Temple's inequality by Wick ordering in two dimensions

A particle in two dimensions has H = −∇² + V with V = y⁴/2 + 4x² + 2xy + y² (ħ²/2m = 1). E₀ is its lowest energy. Enclose E₀ from the mean and variance of H in a Gaussian.

Bounds are rounded outwards (lower ones down, upper ones up), and energy variances are rounded up. Gaps and percentages come from the rounded numbers as printed.

The ground state is unchanged by every reversal of coordinates that keeps V; let E₁ be the next such level. With V₀ = 9x²/4 + 9y²/4,
  V − V₀ = (1/2)(y² − 23/12)² + (7/4)(x + 4y/7)² + 2y²/21 − 529/288
V₀'s first such excited state is the one that grows as x² times its Gaussian, at 3/2 + 3/2 + 3 + 3 = 9, so E₁ ≥ 9 − 529/288 > 71/10 = ρ. If E₁ ≥ ρ, then (H − E₀)(H − ρ) ≥ 0, so a state of mean energy η < ρ and variance σ² gives Temple's bounds η − σ²/(ρ − η) ≤ E₀ ≤ η.

If a Gaussian φ² gives x the variance α, the Wick powers :x²: = x² − α, :x³: = x³ − 3αx and :x⁴: = x⁴ − 6αx² + 3α² are orthogonal, with ⟨(:xⁿ:)²⟩ = n!αⁿ. Mixed powers are their products. In them, the constant term of Hφ/φ is η and the rest gives σ².

Take φ = e^(−x² − y²), with variances (1/4, 1/4). Then
  Hφ/φ = y⁴/2 + 2xy − 3y² + 4
    = (1/2):y⁴: + 2:xy: − (9/4):y²: + 107/32
  σ² = (1/2)²(3/32) + 2²(1/16) + (9/4)²(1/8) ≤ 0.907
with 70% of that from :y²:. So η = 107/32 and E₀ ≥ 107/32 − 0.907/(71/10 − 107/32) > 3.102.

Take φ = e^(−x² − 3y²/4), with variances (1/4, 1/3). Then
  Hφ/φ = y⁴/2 + 2xy − 5y²/4 + 7/2
    = (1/2):y⁴: + 2:xy: − (1/4):y²: + 13/4
  σ² = (1/2)²(8/27) + 2²(1/12) + (1/4)²(2/9) ≤ 0.422
with 79% of that from :xy:. So η = 13/4 and E₀ ≥ 13/4 − 0.422/(71/10 − 13/4) = 24181/7700 > 3.140.

So 3.140 ≤ E₀ ≤ 3.250, a gap of 3.5% of the zero-point energy. Numerically (uncertified) E₀ ≈ 3.1880. On the same scale the lower bounds 3.102 and 3.140 miss it by 2.7% and 1.5%, and the upper bounds 3.344 and 3.250 by 4.9% and 1.9%.